Density-matrix bounds for the cyanide ion (CN⁻) as the orbital space grows

The bond length is set to 1.18 Å. H(M) is the Coulomb Hamiltonian of 10 electrons in the 5 highest filled orbitals of restricted Hartree–Fock/cc-pVDZ and the first M − 5 of their MP2 natural virtual orbitals, with 2 inner orbitals (2 a₁) kept full. This finite model is defined by its integrals in double precision, and its lower bounds say nothing about the continuum.

Orbitals (C2v labels; main atomic weights; outer means beyond the valence shells):
1 (a₁): σ; N 2s 50%, C 2s 25%
2 (a₁): mixed σ; N 2p 48%, N 2s 26%
3 (a₁): mixed σ; C 2p 44%, C 2s 31%
4 (b₁), 5 (b₂): π; N 2p 59%, C 2p 40%
6 (b₁), 7 (b₂): π*; C 2p 58%, N 2p 40%
8 (a₁): σ*; C 2p 30%, N 2p 21%, C 2s 19%, non-valence 12%
9 (a₁), 10 (a₁): outer σ

E(M) is its lowest singlet eigenvalue, in millihartree (mEh) from the Hartree–Fock determinant Φ, at −92.2980 hartree. How tight are the lower bounds at M = 7, 8, 9 and 10, and does a bound for one space hold in the next?

Energy bounds are rounded outwards (lower ones down, upper ones up), and the tabulated MP2, CCSD and CCSD(T) energies towards E. The gaps and percentages that follow come from the printed numbers.

⟨H⟩ is linear in the one- and two-electron density matrices (the moments), so its minimum under conditions that every state obeys is a lower bound, here certified in interval arithmetic. The minimizing moments are called the optimum. With annihilators a, occupations n = a†a and their total N, ⟨B†B⟩ ≥ 0 for any linear combination B of monomials aa (D), a†a† (Q) or a†a (G). For aaa (T1) or a†aa (T2), the three-electron terms cancel in ⟨B†B + BB†⟩ ≥ 0. The moments are spin-invariant, and obey the sum rules ⟨X(N − 10)⟩ = ⟨XS_z⟩ = 0 for X = 1 or a†a.

The MP2 occupations of orbitals 6 to 10 are 0.056, 0.056, 0.022, 0.013, 0.0094. Full CI gives the trial states Ψ, which are numerically exact.
M | determinants | totally symmetric singlet functions | distinct moments | E ≤
7 | C(7,5)² = 441 | 60 | 209 | −78.421
8 | C(8,5)² = 3,136 | 328 | 352 | −116.034
9 | C(9,5)² = 15,876 | 1,436 | 570 | −134.715
10 | C(10,5)² = 63,504 | 5,180 | 890 | −149.857

Lower bounds, each with its gap over the correlation energy −E(M) and its seconds:
M | DQ | DQG | DQG+T1 | DQG+T1+T2
7 | −262.2 (234%, 0.07) | −81.83 (4.3%, 0.1) | −80.98 (3.3%, 0.2) | −79.018 (0.76%, 0.9)
8 | −630 (443%, 0.08) | −123.71 (6.6%, 0.2) | −121.43 (4.7%, 0.3) | −116.654 (0.53%, 2.2)
9 | −978 (626%, 0.2) | −150.91 (12%, 0.3) | −142.73 (5.9%, 0.8) | −135.435 (0.53%, 7.5)
10 | −2269 (1414%, 0.6) | −170.3 (14%, 0.8) | −159.34 (6.3%, 2.2) | −150.721 (0.58%, 15)

At M = 7 (moments are uncertified), the DQG optimum violates T1, for example on orbitals 2, 3 [mixed σ], 4 [π] and 6 [π*]. Take B₁ = a₄↑a₃↓a₃↑, B₂ = a₄↑a₂↓a₂↑ and B₃ = a₆↓a₆↑a₄↑ (braces are anticommutators).
rounded mean of | Ψ | DQG
{B₁†, B₁} = n₃↑n₃↓n₄↑ + (1−n₃↑)(1−n₃↓)(1−n₄↑) = 1 − n₃↑ − n₃↓ − n₄↑ + n₃↑n₃↓ + n₃↑n₄↑ + n₃↓n₄↑ | 0.9719 | 0.9710
{B₂†, B₂} = n₂↑n₂↓n₄↑ + (1−n₂↑)(1−n₂↓)(1−n₄↑) | 0.9700 | 0.9680
{B₃†, B₃} = n₄↑n₆↑n₆↓ + (1−n₄↑)(1−n₆↑)(1−n₆↓) | 0.0035 | 0.0025
{B₁†, B₂} = [n₄↑ + (1−n₄↑)]a†₃↑a†₃↓a₂↓a₂↑ = a†₃↑a†₃↓a₂↓a₂↑ | 0.0022 | 0.0030
{B₁†, B₃} = [n₄↑ + (1−n₄↑)]a†₃↑a†₃↓a₆↓a₆↑ = a†₃↑a†₃↓a₆↓a₆↑ | −0.0270 | −0.0325
{B₂†, B₃} = [n₄↑ + (1−n₄↑)]a†₂↑a†₂↓a₆↓a₆↑ = a†₂↑a†₂↓a₆↓a₆↑ | −0.0406 | −0.0450
For B = B₁ + B₂ + 21B₃, the last column gives ⟨B†B + BB†⟩ = 0.9710 + 0.9680 + 441×0.0025 + 2×0.0030 − 42×0.0325 − 42×0.0450 = −0.2075, against 0.6506 in Ψ. Alone, this 3×3 block gains next to nothing.

At M = 7, the DQG optimum violates T2, for example on orbitals 4, 5 [π] and 6 [π*]. Take B₁ = a†₅↓a₅↑a₄↑ and B₂ = a†₆↓a₆↑a₄↑.
rounded mean of | Ψ | DQG
{B₁†, B₁} = n₄↑n₅↑(1−n₅↓) + (1−n₄↑)(1−n₅↑)n₅↓ = n₅↓ + n₄↑n₅↑ − n₄↑n₅↓ − n₅↑n₅↓ | 0.0068 | 0.0048
{B₂†, B₂} = n₄↑n₆↑(1−n₆↓) + (1−n₄↑)(1−n₆↑)n₆↓ | 0.0011 | 0.0016
{B₁†, B₂} = [n₄↑ + (1−n₄↑)]a†₅↑a†₆↓a₆↑a₅↓ = a†₅↑a†₆↓a₆↑a₅↓ | 0.0027 | 0.0045
In the last column the cross term's size exceeds the Cauchy–Schwarz limit √(0.0048×0.0016) = 0.0028. For B = B₁ − B₂, ⟨B†B + BB†⟩ = 0.0048 + 0.0016 − 2×0.0045 = −0.0026, against 0.0025 in Ψ. Alone, this 2×2 block gives E ≥ −81.79, closing 1.2% of the gap.

At M = 8, the DQG optimum violates T2, for example on orbitals 4, 5 [π] and 7 [π*]. Take B₁ = a†₄↓a₇↓a₅↑ and B₂ = a†₄↑a₇↑a₅↑.
rounded mean of | Ψ | DQG
{B₁†, B₁} = (1−n₄↓)n₅↑n₇↓ + n₄↓(1−n₅↑)(1−n₇↓) = n₄↓ − n₄↓n₅↑ − n₄↓n₇↓ + n₅↑n₇↓ | 0.0082 | 0.0051
{B₂†, B₂} = (1−n₄↑)n₅↑n₇↑ + n₄↑(1−n₅↑)(1−n₇↑) | 0.0019 | 0.0027
{B₁†, B₂} = −[n₅↑ + (1−n₅↑)]a†₄↑a†₇↓a₇↑a₄↓ = −a†₄↑a†₇↓a₇↑a₄↓ | −0.0024 | −0.0045
In the last column the cross term's size exceeds the Cauchy–Schwarz limit √(0.0051×0.0027) = 0.0037. For B = B₁ + B₂, ⟨B†B + BB†⟩ = 0.0051 + 0.0027 − 2×0.0045 = −0.0012, against 0.0053 in Ψ. Alone, this 2×2 block gains next to nothing.

At M = 9, the DQG optimum violates T1, for example on orbitals 2, 3 [mixed σ] and 9 [outer σ]. For B = a₉↑a₃↑a₂↑, {B†, B} = n₂↑n₃↑n₉↑ + (1−n₂↑)(1−n₃↑)(1−n₉↑) = 1 − n₂↑ − n₃↑ − n₉↑ + n₂↑n₃↑ + n₂↑n₉↑ + n₃↑n₉↑ has the mean 0.0010 in Ψ, but −0.0010 in that optimum. Alone, this inequality gives E ≥ −150.85, closing 0.4% of the gap.

The best bounds enclose the fall in E at each step. The last two columns name the first trial state that lies below the smaller space's lower bound.
step | at least | at most | undercuts DQG | undercuts DQ
7 → 8 | −79.018 − (−116.034) = 37.016 | −78.421 − (−116.654) = 38.233 | M = 8 | none here
8 → 9 | −116.654 − (−134.715) = 18.061 | −116.034 − (−135.435) = 19.401 | M = 9 | none here
9 → 10 | −135.435 − (−149.857) = 14.422 | −134.715 − (−150.721) = 16.006 | none here | none here
So a bound does not carry over: the best one for M = 7, 8 or 9 is provably false in the next space.

Floating-point approximations, and the side of E(M) on which the bounds put them:
M | MP2 | CCSD | CCSD(T)
7 | −66.0 above | −77.01 above | −77.76 above
8 | −111.5 above | −114.0 above | −114.96 above
9 | −134.35 above | −132.3 above | −133.43 above
10 | −147.98 above | −147.3 above | −148.46 above
With all 21 virtual orbitals, MP2 gives −275.2.